# A lower bound on the energy of every unrestricted Hartree–Fock determinant with a given spin projection: 6 electrons in 5 orbitals of silanethione with the three bonds at Si in one plane

Silanethione (H₂SSi, SMILES S=[SiH2]), with the three bonds at Si in one plane. Its heavy atoms lie in the xy plane. Bond lengths in Å: S–Si 1.98; Si–H3 1.45. We keep 6 electrons in 5 localized RHF/6-31G orbitals, and freeze the other 26. Filled in the mean field: 1 = σ(Si–H3), 2 = π(S–Si), 3 = pz(S). Empty: 4 = π*(S–Si), 5 = σ*(Si–H3).

H = Σ h_pq E_pq + ½ Σ (pq|rs) (E_pq E_rs − δ_qr E_ps), where E_pq = a†_p↑ a_q↑ + a†_p↓ a_q↓. It is defined by these rounded integrals, in units of 5 millihartree, with h_pq = h_qp and (pq|rs) = (qp|rs) = (rs|pq). Any others are zero.
h11 = −401, h22 = −374, h33 = −378, h44 = −323, h55 = −275, h13 = 8, h15 = −5, h24 = −20, h35 = −4
(11|11) = 114, (11|22) = 44, (11|33) = 39, (11|44) = 59, (11|55) = 100, (22|22) = 74, (22|33) = 71, (22|44) = 61, (22|55) = 47, (33|33) = 88, (33|44) = 55, (33|55) = 44, (44|44) = 66, (44|55) = 59, (55|55) = 96
(12|12) = 1, (13|13) = 1, (14|14) = 4, (15|15) = 25, (23|23) = 4, (24|24) = 17, (25|25) = 1, (34|34) = 1, (35|35) = 3, (45|45) = 4
(11|13) = 3, (11|15) = −16, (11|24) = −13, (11|35) = −8, (22|13) = −2, (22|15) = 6, (22|24) = 12, (22|35) = 4, (33|13) = −2, (33|15) = 5, (33|24) = 17, (33|35) = 8, (44|13) = −1, (44|15) = 8, (44|24) = −4, (55|13) = 2, (55|15) = −16, (55|24) = −10, (55|35) = −7
(12|14) = −2, (12|25) = 1, (12|45) = −2, (13|15) = −3, (14|25) = −2, (14|45) = 4, (15|24) = −2, (15|35) = 2, (23|34) = 2, (23|45) = 1, (24|35) = 5, (25|34) = 1, (25|45) = −2

Proved bounds are rounded outwards, and the gaps between them come from the printed numbers. Means, estimates and other approximate numbers below are rounded one at a time, so a list of them can miss its exact total in the last digit, and one that shows as zero may just be small.

Let E be the lowest energy of any single determinant with three up and three down electrons, whose orbitals are real combinations of these and may differ between the spins. A self-consistent field calculation finds only a stationary point. The aim is to prove how far below it the global minimum can be.

## The energy as a quadratic polynomial

A determinant is described by a density matrix γ for each spin, which is symmetric, has γ² = γ, and has the number of electrons as its trace. The mean-field determinant |22200⟩ has the energy −1426. If δ↑ and δ↓ are the changes in γ from it, and δ is their sum, the energy changes by exactly
Σ_σ tr F_σ δ_σ + ½ Σ (pq|rs) δ_pq δ_rs − ½ Σ_σ Σ (pr|qs) δ_σpq δ_σrs.
Its Fock matrix F_σpq = h_pq + Σ (pq|rs)(γ↑ + γ↓)_rs − Σ (pr|qs) γ_σrs is
for both spins: F11 = −123, F22 = −75, F33 = −75, F44 = 5, F55 = 78, F13 = 5, F35 = −1
The exchange term makes this polynomial non-convex. But we may add Σ_σ tr Λ_σ (γ_σ² − γ_σ) for any symmetric matrices Λ, as that is zero for every determinant. It adds tr Λ δ² to the quadratic part. If that makes it positive definite, completing the square gives a lower bound. We settle for the first such bound that comes within 2 millihartree of our upper bound, if one does.

## The natural multipliers

To cancel the linear terms among the filled orbitals and among the empty ones, take Λ = γ (μ − F) γ + (1 − γ)(F − μ)(1 − γ), where μ is free because the trace of δ_σ is zero. That leaves only the elements of F between filled and empty orbitals, which vanish at a stationary point. Choose μ to make the quadratic part as positive as possible:
for both spins, μ = −27: Λ11 = 96, Λ22 = 48, Λ33 = 48, Λ44 = 32, Λ55 = 105, Λ13 = −5

Two kinds of change are most likely to make the quadratic part negative, because they move the two spins oppositely and so cost no Coulomb energy. Let Δ = F_aa − F_ii, averaged over the spins that move. Rotating a filled orbital i towards an empty one a, with δ↑_ia = −δ↓_ia = x, gives 2x² (Δ − (ii|aa) − (ia|ia)). Moving occupation, with δ↑_aa = −δ↑_ii = −δ↓_aa = δ↓_ii = x, gives 2x² (Δ − ½ (ii|ii) − ½ (aa|aa) + (ia|ia)).

| i → a | Δ | bracket for rotating | bracket for moving occupation |
| --- | --- | --- | --- |
| 1 → 4 | 128 | 65 | 42 |
| 1 → 5 | 201 | 76 | 121 |
| 2 → 4 | 80 | 2 | 27 |
| 2 → 5 | 153 | 105 | 69 |
| 3 → 4 | 80 | 24 | 4 |
| 3 → 5 | 153 | 106 | 64 |

Here the quadratic part isn't positive. Its lowest eigenvalue, for tr δ↑² + tr δ↓² = 1, is about −3.4. For example, with the nonzero elements
δ↑22 = 1, δ↑44 = −1, δ↑24 = 2, δ↓22 = −1, δ↓44 = 1, δ↓24 = −2
it is −58. Either there is a lower determinant, or these multipliers are too weak to show that there isn't.

Going downhill numerically from 40 random starts finds nothing that is even a millihartree lower.

## Using the limits on the occupations

So far nothing says directly that each occupation lies between 0 and 1. The term (pp|pp) δ↑_pp δ↓_pp can then be negative even for a filled or an empty orbital, by taking one spin's occupation outside that range. But γ↑_pp γ↓_pp and (1 − γ↑_pp)(1 − γ↓_pp) are nonnegative, so we may subtract multiples of them, which cancels part of that term. Tuning for the most positive quadratic part, with a penalty on large multiples, and then rounding, subtract
47(1 − γ↑22)(1 − γ↓22) + 31 γ↑44 γ↓44

With the same rule for Λ about this determinant, the best choice is μ = −23 for both spins.

The quadratic part's lowest eigenvalue is then about −1.5, which isn't enough.

## Tuning all the multipliers

Large enough multipliers always make the quadratic part positive, but they leave a linear term, and completing the square then costs something. Tuning all the multipliers numerically for the best bound, with a safety margin so that the quadratic part stays positive when they are rounded, gives
for both spins: Λ11 = 99.5, Λ22 = 56.7, Λ33 = 53.7, Λ44 = 27.9, Λ55 = 101.3, Λ13 = −5, Λ24 = −1.7
and, in place of any earlier ones, the nonnegative products to subtract are 28.8(1 − γ↑11)(1 − γ↓11) + 27.5(1 − γ↑22)(1 − γ↓22) + 40(1 − γ↑33)(1 − γ↓33) + 10.2 γ↑44 γ↓44 + 10.8 γ↑55 γ↓55.

An exact Cholesky factorization shows that the quadratic part is positive definite on traceless δ↑ and δ↓. Its lowest eigenvalue, for tr δ↑² + tr δ↓² = 1, is about 0.37. Completing the square on the linear terms that remain puts the polynomial's minimum at most 0.43 below −1426, so E ≥ −1426.43.

## What correlation adds

Let E′ be the lowest energy of any state of 6 electrons.

H is small enough to diagonalize numerically, so we use the ground state and its energy to choose a short trial state, allowing up to six configurations and 20 determinants in all. For an upper bound, mix these configurations, where |2↑2↓0⟩ means a†_1↑ a†_1↓ a†_2↑ a†_3↑ a†_3↓ a†_4↓ acting on the vacuum, and so on:
φ1 = |22200⟩
φ2 = |20220⟩
φ3 = |02202⟩
φ4 = |2↑2↓0⟩ − |2↓2↑0⟩
φ5 = |2↑↑↓↓⟩ − |2↑↓↓↑⟩ − |2↓↑↑↓⟩ + |2↓↓↑↑⟩
The determinant |22200⟩ has the energy −2·401 − 2·374 − 2·378 + 114 + 74 + 88 + 4·44 + 4·39 + 4·71 − 2·1 − 2·1 − 2·4 = −1426. By the Slater–Condon rules, the lower triangle of ⟨φi|H + 1426|φj⟩ is
φ1: 0
φ2: 17, 90
φ3: 25, 0, 262
φ4: 0, −32, 0, 106
φ5: −18, −18, 0, 20, 772
Take ψ′ = 50 φ1 − 10 φ2 − 5 φ3 − 3 φ4 + φ5. Then ⟨ψ′|H + 1426|ψ′⟩ = −15704 and ⟨ψ′|ψ′⟩ = 2647, so E′ ≤ −1426 − 15704/2647 ≤ −1431.93.

So no such determinant comes within 5.5 of the true energy.

## Result

So −1426.43 ≤ E ≤ −1426.00 is proved for this Hamiltonian. No such determinant is more than 0.43 below the mean-field one.

# The same method for 6 electrons in 5 orbitals of silanethione with the three bonds at Si each 16° out of plane

Silanethione (H₂SSi, SMILES S=[SiH2]), with the three bonds at Si each 16° out of plane. Its heavy atoms lie in the xy plane. Bond lengths in Å: S–Si 1.98; Si–H3 1.45. We keep 6 electrons in 5 localized RHF/6-31G orbitals, and freeze the other 26. Filled in the mean field: 1 = σ(Si–H3), 2 = π(S–Si), 3 = pz(S). Empty: 4 = π*(S–Si), 5 = σ*(Si–H3). Only the repulsion integrals that round to at least 10 millihartree in size are kept, and the mean field of the others is included in h.

H = Σ h_pq E_pq + ½ Σ (pq|rs) (E_pq E_rs − δ_qr E_ps), where E_pq = a†_p↑ a_q↑ + a†_p↓ a_q↓. It is defined by these rounded integrals, in units of 5 millihartree, with h_pq = h_qp and (pq|rs) = (qp|rs) = (rs|pq). Any others are zero.
h11 = −406, h22 = −375, h33 = −378, h44 = −328, h55 = −277, h12 = 1, h13 = 8, h14 = 3, h15 = −5, h24 = −22, h25 = 5, h35 = −3, h45 = −15
(11|11) = 113, (11|22) = 46, (11|33) = 39, (11|44) = 56, (11|55) = 100, (22|22) = 72, (22|33) = 69, (22|44) = 64, (22|55) = 49, (33|33) = 90, (33|44) = 58, (33|55) = 43, (44|44) = 67, (44|55) = 58, (55|55) = 96
(14|14) = 4, (15|15) = 25, (23|23) = 4, (24|24) = 19, (25|25) = 2, (34|34) = 2, (35|35) = 3, (45|45) = 3
(11|13) = 3, (11|14) = −3, (11|15) = −16, (11|24) = −12, (11|25) = −4, (11|35) = −7, (11|45) = 2, (22|13) = −2, (22|15) = 6, (22|24) = 10, (22|35) = 3, (33|13) = −2, (33|15) = 4, (33|24) = 18, (33|35) = 8, (44|15) = 8, (44|24) = −2, (55|13) = 2, (55|14) = −2, (55|15) = −15, (55|24) = −11, (55|25) = −3, (55|35) = −6
(12|14) = −2, (12|15) = −2, (12|45) = −2, (13|15) = −3, (14|15) = 2, (14|25) = −2, (14|45) = 3, (15|24) = −2, (15|35) = 2, (23|34) = 2, (24|35) = 5, (25|45) = −2

Let E be the lowest energy of any single determinant with three up and three down electrons, whose orbitals are real combinations of these and may differ between the spins.

## The energy as a quadratic polynomial

The mean-field determinant |22200⟩ has the energy −1435.
Its Fock matrix F_σpq = h_pq + Σ (pq|rs)(γ↑ + γ↓)_rs − Σ (pr|qs) γ_σrs is
for both spins: F11 = −123, F22 = −77, F33 = −76, F44 = 3, F55 = 77, F12 = 1, F13 = 5, F15 = −1, F25 = −1, F45 = −13

## The natural multipliers

Choose μ to make the quadratic part as positive as possible:
for both spins, μ = −27: Λ11 = 96, Λ22 = 50, Λ33 = 49, Λ44 = 30, Λ55 = 104, Λ12 = −1, Λ13 = −5, Λ45 = −13

| i → a | Δ | bracket for rotating | bracket for moving occupation |
| --- | --- | --- | --- |
| 1 → 4 | 126 | 66 | 40 |
| 1 → 5 | 200 | 75 | 120.5 |
| 2 → 4 | 80 | −3 | 29.5 |
| 2 → 5 | 154 | 103 | 72 |
| 3 → 4 | 79 | 19 | 2.5 |
| 3 → 5 | 153 | 107 | 63 |

Here the quadratic part isn't positive. Its lowest eigenvalue, for tr δ↑² + tr δ↓² = 1, is about −4.9. For example, with the nonzero elements
δ↑24 = 1, δ↓24 = −1
it is −6. Either there is a lower determinant, or these multipliers are too weak to show that there isn't.

## A lower determinant

Going downhill numerically from 40 random starts, and keeping the lowest result, leads to these orbitals, as unnormalized combinations of orbitals 1 to 5:
for spin up: (1, 0, 0, 0, 0.02), (0, 1, 0, −0.26, −0.02) and (0, 0, 1, 0, 0.01)
for spin down: (1, 0, 0, 0, −0.01), (0, 1, 0, 0.24, 0.03) and (0, 0, 1, 0.01, 0)
Its occupations are about (2.00, 1.88, 2.00, 0.12, 0.00), and its mean of S² is about 0.22. Evaluating its energy exactly gives E ≤ −1435.28, which is about 0.28 below the mean field.

Its Fock matrix, which the working uses unrounded, has these elements, apart from any that round to zero:
for spin up: F11 = −122.4, F22 = −69.9, F33 = −76.7, F44 = −0.6, F55 = 77.5, F12 = 1.1, F13 = 5.3, F14 = −0.1, F15 = −3.9, F24 = 19, F34 = 0.1, F35 = −1, F45 = −13.5
for spin down: F11 = −121.4, F22 = −79.7, F33 = −78.5, F44 = 1.9, F55 = 78.6, F12 = 0.7, F13 = 5.1, F14 = 0.1, F15 = 1.8, F23 = −0.1, F24 = −20.2, F25 = −2.4, F34 = −0.6, F35 = −0.4, F45 = −13

With the same rule for Λ about this determinant, the best choice is μ = −37 for spin up and μ = −31 for spin down.

The quadratic part's lowest eigenvalue is then about −3.0, which isn't enough.

## Using the limits on the occupations

Tuning for the most positive quadratic part, with a penalty on large multiples, and then rounding, subtract
19(1 − γ↑22)(1 − γ↓22) + 14 γ↑44 γ↓44

With the same rule for Λ about this determinant, the best choice is μ = −37 for spin up and μ = −30 for spin down.

The quadratic part's lowest eigenvalue is then about −2.5, which isn't enough.

## Tuning all the multipliers

Tuning all the multipliers numerically for the best bound, with a safety margin so that the quadratic part stays positive when they are rounded, gives
for spin up: Λ11 = 85.8, Λ22 = 46.8, Λ33 = 40.8, Λ44 = 44, Λ55 = 114.4, Λ12 = −1.1, Λ13 = −5.3, Λ14 = 1, Λ15 = −0.6, Λ23 = 0.3, Λ24 = 2, Λ25 = −1.9, Λ34 = 0.7, Λ35 = −0.8, Λ45 = −12.8
for spin down: Λ11 = 90.9, Λ22 = 51.9, Λ33 = 45.5, Λ44 = 37.2, Λ55 = 109.1, Λ12 = −1, Λ13 = −5.4, Λ14 = 0.9, Λ15 = 0.2, Λ23 = 0.3, Λ24 = 1.2, Λ25 = −2.9, Λ34 = 0.4, Λ35 = 0.2, Λ45 = −12.9
and, in place of any earlier ones, the nonnegative products to subtract are 108(1 − γ↑11)(1 − γ↓11) + 37.6(1 − γ↑33)(1 − γ↓33) + 71.7 γ↑55 γ↓55.

An exact Cholesky factorization shows that the quadratic part is positive definite on traceless δ↑ and δ↓. Its lowest eigenvalue, for tr δ↑² + tr δ↓² = 1, is about 0.35. Completing the square on the linear terms that remain puts the polynomial's minimum at most 0.87 below −1435.28, so E ≥ −1436.15.

That leaves room for a lower determinant, so we try 260 more random starts, but they do no better than the first 40.

## What correlation adds

Let E′ be the lowest energy of any state of 6 electrons.

H is small enough to diagonalize numerically, so we use the ground state and its energy to choose a short trial state, allowing up to six configurations and 20 determinants in all. For an upper bound, mix these configurations, where |2↑2↓0⟩ means a†_1↑ a†_1↓ a†_2↑ a†_3↑ a†_3↓ a†_4↓ acting on the vacuum, and so on:
φ1 = |22200⟩
φ2 = |20220⟩
φ3 = |02202⟩
φ4 = |2↑↑↓↓⟩ − |2↑↓↓↑⟩ − |2↓↑↑↓⟩ + |2↓↓↑↑⟩
φ5 = |2↑2↓0⟩ − |2↓2↑0⟩
φ6 = |↑↑2↓↓⟩ + |↑↓2↑↓⟩ − 2|↑↓2↓↑⟩ − 2|↓↑2↑↓⟩ + |↓↑2↓↑⟩ + |↓↓2↑↑⟩
The determinant |22200⟩ has the energy −2·406 − 2·375 − 2·378 + 113 + 72 + 90 + 4·46 + 4·39 + 4·69 − 2·4 = −1435. By the Slater–Condon rules, the lower triangle of ⟨φi|H + 1435|φj⟩ is
φ1: 0
φ2: 19, 81
φ3: 25, 0, 259
φ4: −20, −20, 0, 754
φ5: 0, −24, 0, 12, 108
φ6: 12, −12, −12, 0, −18, 1506
Take ψ′ = 50 φ1 − 11 φ2 − 5 φ3 + φ4 − 2 φ5 − φ6. Then ⟨ψ′|H + 1435|ψ′⟩ = −18752 and ⟨ψ′|ψ′⟩ = 2670, so E′ ≤ −1435 − 18752/2670 ≤ −1442.02.

So no such determinant comes within 5.87 of the true energy.

## Result

So −1436.15 ≤ E ≤ −1435.28 is proved for this Hamiltonian. No such determinant is more than 0.87 below the one that was found.

# The same method for 6 electrons in 5 orbitals of silanethione with the three bonds at Si each 40° out of plane

Silanethione (H₂SSi, SMILES S=[SiH2]), with the three bonds at Si each 40° out of plane. Its heavy atoms lie in the xy plane. Bond lengths in Å: S–Si 1.98; Si–H3 1.45. We keep 6 electrons in 5 localized RHF/6-31G orbitals, and freeze the other 26. Filled in the mean field: 1 = σ(Si–H3), 2 = p(S) + sp(Si), 3 = pz(S). Empty: 4 = π*(S–Si), 5 = σ*(Si–H3). Only the repulsion integrals that round to at least 10 millihartree in size are kept, and the mean field of the others is included in h.

H = Σ h_pq E_pq + ½ Σ (pq|rs) (E_pq E_rs − δ_qr E_ps), where E_pq = a†_p↑ a_q↑ + a†_p↓ a_q↓. It is defined by these rounded integrals, in units of 5 millihartree, with h_pq = h_qp and (pq|rs) = (qp|rs) = (rs|pq). Any others are zero.
h11 = −413, h22 = −369, h33 = −378, h44 = −347, h55 = −287, h12 = −5, h13 = 9, h14 = −2, h15 = 6, h24 = −26, h25 = −12, h35 = 1, h45 = 15
(11|11) = 107, (11|22) = 55, (11|33) = 45, (11|44) = 53, (11|55) = 95, (22|22) = 68, (22|33) = 57, (22|44) = 65, (22|55) = 58, (33|33) = 94, (33|44) = 66, (33|55) = 44, (44|44) = 68, (44|55) = 54, (55|55) = 93
(12|12) = 4, (14|14) = 4, (15|15) = 24, (23|23) = 3, (24|24) = 23, (25|25) = 5, (34|34) = 3, (45|45) = 3
(11|12) = 7, (11|14) = 10, (11|15) = −18, (11|24) = −4, (11|25) = 6, (11|35) = −3, (11|45) = −7, (22|14) = −2, (22|15) = 7, (22|24) = −4, (22|45) = 2, (33|12) = −5, (33|14) = −5, (33|24) = 20, (33|35) = 4, (44|12) = −2, (44|14) = −3, (44|15) = 4, (44|24) = 5, (44|45) = 2, (55|12) = 6, (55|14) = 8, (55|15) = −14, (55|24) = −8, (55|25) = 4, (55|35) = −3, (55|45) = −5
(12|24) = −5, (12|25) = 3, (12|45) = −2, (13|15) = −2, (14|15) = −5, (14|24) = −3, (15|24) = −5, (15|45) = 4, (23|34) = 2, (24|35) = 2, (25|45) = −3

Let E be the lowest energy of any single determinant with three up and three down electrons, whose orbitals are real combinations of these and may differ between the spins.

## The energy as a quadratic polynomial

The mean-field determinant |22200⟩ has the energy −1437.
Its Fock matrix F_σpq = h_pq + Σ (pq|rs)(γ↑ + γ↓)_rs − Σ (pr|qs) γ_σrs is
for both spins: F11 = −110, F22 = −84, F33 = −83, F44 = −9, F55 = 78, F12 = −8, F13 = 9, F14 = −1, F15 = −1, F35 = 1, F45 = 10

## The natural multipliers

Choose μ to make the quadratic part as positive as possible:
for both spins, μ = −40: Λ11 = 70, Λ22 = 44, Λ33 = 43, Λ44 = 31, Λ55 = 118, Λ12 = 8, Λ13 = −9, Λ45 = 10

| i → a | Δ | bracket for rotating | bracket for moving occupation |
| --- | --- | --- | --- |
| 1 → 4 | 101 | 44 | 17.5 |
| 1 → 5 | 188 | 69 | 112 |
| 2 → 4 | 75 | −13 | 30 |
| 2 → 5 | 162 | 99 | 86.5 |
| 3 → 4 | 74 | 5 | −4 |
| 3 → 5 | 161 | 117 | 67.5 |

Here the quadratic part isn't positive. Its lowest eigenvalue, for tr δ↑² + tr δ↓² = 1, is about −11. For example, with the nonzero elements
δ↑24 = 1, δ↓24 = −1
it is −26. Either there is a lower determinant, or these multipliers are too weak to show that there isn't.

## A lower determinant

Going downhill numerically from 40 random starts, and keeping the lowest result, leads to these orbitals, as unnormalized combinations of orbitals 1 to 5:
for spin up: (1, 0, 0, 0.16, −0.01), (0, 1, 0, −0.42, 0.03) and (0, 0, 1, 0.28, −0.04)
for spin down: (1, 0, 0, −0.08, 0.03), (0, 1, 0, 0.47, −0.03) and (0, 0, 1, −0.06, 0)
Its occupations are about (1.97, 1.68, 1.93, 0.41, 0.00), and its mean of S² is about 0.62. Evaluating its energy exactly gives E ≤ −1440.23, which is about 3.23 below the mean field.

Its Fock matrix, which the working uses unrounded, has these elements, apart from any that round to zero:
for spin up: F11 = −111.6, F22 = −81.4, F33 = −73.9, F44 = −14.7, F55 = 74.1, F12 = −12.8, F13 = 12, F14 = −9.8, F23 = −9.1, F24 = 31.2, F25 = −0.4, F34 = −15.8, F35 = 2.7, F45 = 10.5
for spin down: F11 = −107.2, F22 = −74.5, F33 = −82.3, F44 = −20.2, F55 = 81.5, F12 = −7.2, F13 = 9.1, F14 = 4.1, F15 = −4.3, F23 = 1.1, F24 = −32.2, F25 = 0.3, F34 = 4.4, F35 = 1.1, F45 = 10.1

With the same rule for Λ about this determinant, the best choice is μ = −35 for spin up and μ = −34 for spin down.

The quadratic part's lowest eigenvalue is then about −3.3, which isn't enough.

## Using the limits on the occupations

Tuning for the most positive quadratic part, with a penalty on large multiples, and then rounding, subtract
12(1 − γ↑11)(1 − γ↓11) + 22(1 − γ↑33)(1 − γ↓33)

With the same rule for Λ about this determinant, the best choice is μ = −40 for spin up and μ = −38 for spin down.

The quadratic part's lowest eigenvalue is then about −2.0, which isn't enough.

## Tuning all the multipliers

Tuning all the multipliers numerically for the best bound, with a safety margin so that the quadratic part stays positive when they are rounded, gives
for spin up: Λ11 = 70.4, Λ22 = 59.4, Λ33 = 46.1, Λ44 = 34.2, Λ55 = 116.4, Λ12 = 5.2, Λ13 = −8.5, Λ14 = −1.9, Λ15 = −0.4, Λ23 = −0.9, Λ24 = 5.7, Λ25 = 1, Λ34 = −2.7, Λ35 = 0.7, Λ45 = 10
for spin down: Λ11 = 71.3, Λ22 = 60.9, Λ33 = 44.7, Λ44 = 34.8, Λ55 = 116, Λ12 = 5.5, Λ13 = −8.5, Λ14 = −1.7, Λ15 = −5.9, Λ23 = −0.6, Λ24 = 3.9, Λ25 = −1.2, Λ34 = −1.5, Λ35 = 1.6, Λ45 = 9.8
and, in place of any earlier ones, the nonnegative products to subtract are 73.6(1 − γ↑11)(1 − γ↓11) + 21.5(1 − γ↑33)(1 − γ↓33) + 113.5 γ↑55 γ↓55.

An exact Cholesky factorization shows that the quadratic part is positive definite on traceless δ↑ and δ↓. Its lowest eigenvalue, for tr δ↑² + tr δ↓² = 1, is about 0.30. Completing the square on the linear terms that remain puts the polynomial's minimum at most 1.37 below −1440.23, so E ≥ −1441.60.

That leaves room for a lower determinant, so we try 260 more random starts, but they do no better than the first 40.

## What correlation adds

Let E′ be the lowest energy of any state of 6 electrons.

H is small enough to diagonalize numerically, so we use the ground state and its energy to choose a short trial state, allowing up to six configurations and 20 determinants in all. For an upper bound, mix these configurations, where |↑↓220⟩ means a†_1↑ a†_2↓ a†_3↑ a†_3↓ a†_4↑ a†_4↓ acting on the vacuum, and so on:
φ1 = |22200⟩
φ2 = |20220⟩
φ3 = |02202⟩
φ4 = |↑↓220⟩ − |↓↑220⟩
φ5 = |022↑↓⟩ − |022↓↑⟩
φ6 = |00222⟩
The determinant |22200⟩ has the energy −2·413 − 2·369 − 2·378 + 107 + 68 + 94 + 4·55 + 4·45 + 4·57 − 2·4 − 2·3 = −1437. By the Slater–Condon rules, the lower triangle of ⟨φi|H + 1437|φj⟩ is
φ1: 0
φ2: 23, 72
φ3: 24, 0, 244
φ4: 6, −18, 0, 188
φ5: −10, 0, 28, 2, 370
φ6: 0, 24, 23, 0, 0, 312
Take ψ′ = 50 φ1 − 15 φ2 − 5 φ3 − 3 φ4 + 2 φ5 + φ6. Then ⟨ψ′|H + 1437|ψ′⟩ = −27670 and ⟨ψ′|ψ′⟩ = 2777, so E′ ≤ −1437 − 27670/2777 ≤ −1446.96.

So no such determinant comes within 5.36 of the true energy.

## Result

So −1441.60 ≤ E ≤ −1440.23 is proved for this Hamiltonian. No such determinant is more than 1.37 below the one that was found.